Bazley's bounds for two particles in a three-dimensional trap, with softened dipolar repulsion

Two particles in ℝ³ have H = ½(p₁² + p₂² + r₁² + r₂²) + V in oscillator units, with V = 30/(8 + r³) at distance r. E is the lowest level with relative angular momentum 1 (as for polarized fermions) and an unexcited centre of mass.

Bounds are rounded outwards (lower ones down, upper ones up). Gaps come from the printed numbers.

Write the state as f(r) times the free r exp(−r²/4). On f, H = 4 + K + V, and means ⟨…⟩ have the weight r⁴ exp(−r²/2). Here Krᵏ = k rᵏ − k(k + 3) rᵏ⁻², so Kr² = −10 + 2r² and Kr⁴ = −28r² + 4r⁴. ⟨Krᵏ⟩ = 0 and ⟨r⟩ = μ = (8/3)√(2/π) ≈ 2.127692 give ⟨r²⟩ = 5, ⟨r³⟩ = 6μ, ⟨r⁴⟩ = 35, ⟨r⁵⟩ = 48μ, ⟨r⁶⟩ = 315, ⟨r⁷⟩ = 480μ, ⟨r⁸⟩ = 3465, ⟨r⁹⟩ = 5760μ and ⟨r¹¹⟩ = 80640μ.

K has eigenfunctions f₀ = 1, f₁ = 1 − (1/5)r² and f₂ = 1 − (2/5)r² + (1/35)r⁴, at 0, 2 and 4, and ⟨f₁²⟩ = ⟨1 − (2/5)r² + (1/25)r⁴⟩ = 1 − 2 + 7/5 = 2/5 and ⟨f₂²⟩ = ⟨1 − (4/5)r² + (38/175)r⁴ − (4/175)r⁶ + (1/1225)r⁸⟩ = 1 − 4 + 38/5 − 36/5 + 99/35 = 8/35. If P projects on the first n, Schwarz's inequality gives Bazley's V ≥ P(PV⁻¹P)⁻¹P. K plus this smaller operator is an n × n matrix with all other levels untouched, so its levels are lower bounds. V⁻¹ = (8 + r³)/30 needs
⟨f₀|8 + r³|f₀⟩ = ⟨8 + r³⟩ = 8 + 6μ
⟨f₀|8 + r³|f₁⟩ = ⟨8 − (8/5)r² + r³ − (1/5)r⁵⟩ = 8 − 8 + 6μ − (48/5)μ = −(18/5)μ
⟨f₁|8 + r³|f₁⟩ = ⟨8 − (16/5)r² + r³ + (8/25)r⁴ − (2/5)r⁵ + (1/25)r⁷⟩ = 16/5 + 6μ
⟨f₀|8 + r³|f₂⟩ = ⟨8 − (16/5)r² + r³ + (8/35)r⁴ − (2/5)r⁵ + (1/35)r⁷⟩ = (18/35)μ
⟨f₁|8 + r³|f₂⟩ = ⟨8 − (24/5)r² + r³ + (152/175)r⁴ − (3/5)r⁵ − (8/175)r⁶ + (19/175)r⁷ − (1/175)r⁹⟩ = −(18/5)μ
⟨f₂|8 + r³|f₂⟩ = ⟨8 − (32/5)r² + r³ + (304/175)r⁴ − (4/5)r⁵ − (32/175)r⁶ + (38/175)r⁷ + (8/1225)r⁸ − (4/175)r⁹ + (1/1225)r¹¹⟩ = 64/35 + 6μ.
Normalized, V⁻¹ ≈ [[0.6922, −0.4037, 0.07629], [−0.4037, 1.331, −0.8444], [0.07629, −0.8444, 2.128]], which is inverted before rounding.
n = 1 gives the level 30/(8 + 6μ) ≈ 1.445 < 2, so E − 4 ≥ 1.444.
For n = 2, inverting and adding K gives [[1.7553, 0.5326], [0.5326, 2.9132]], with lowest eigenvalue 2.33425 − √(0.57895² + 0.5326²) ≈ 1.548 < 4, so E − 4 ≥ 1.547.
For n = 3, inverting and adding K gives [[1.820, 0.683, 0.206], [0.683, 3.261, 0.476], [0.206, 0.476, 4.651]], with lowest eigenvalue 1.548 < 6, so E − 4 ≥ 1.547.

Rayleigh–Ritz in the same functions gives upper bounds. Here are the bounds on E − 4, with gaps relative to V's shift of this level, about 1.55.
n | lower | upper | gap
1 | 1.444 | 1.836 | 25%
2 | 1.5475 | 1.5490 | 0.097%
4 | 1.54812 | 1.54879 | 0.043%
8 | 1.548649 | 1.548676 | 0.0017%
16 | 1.548674278 | 1.548674290 | 7.7×10⁻⁷%
32 | 1.54867428887 | 1.54867428932 | 2.9×10⁻⁸%
Altogether 5.54867428887 ≤ E ≤ 5.54867428932.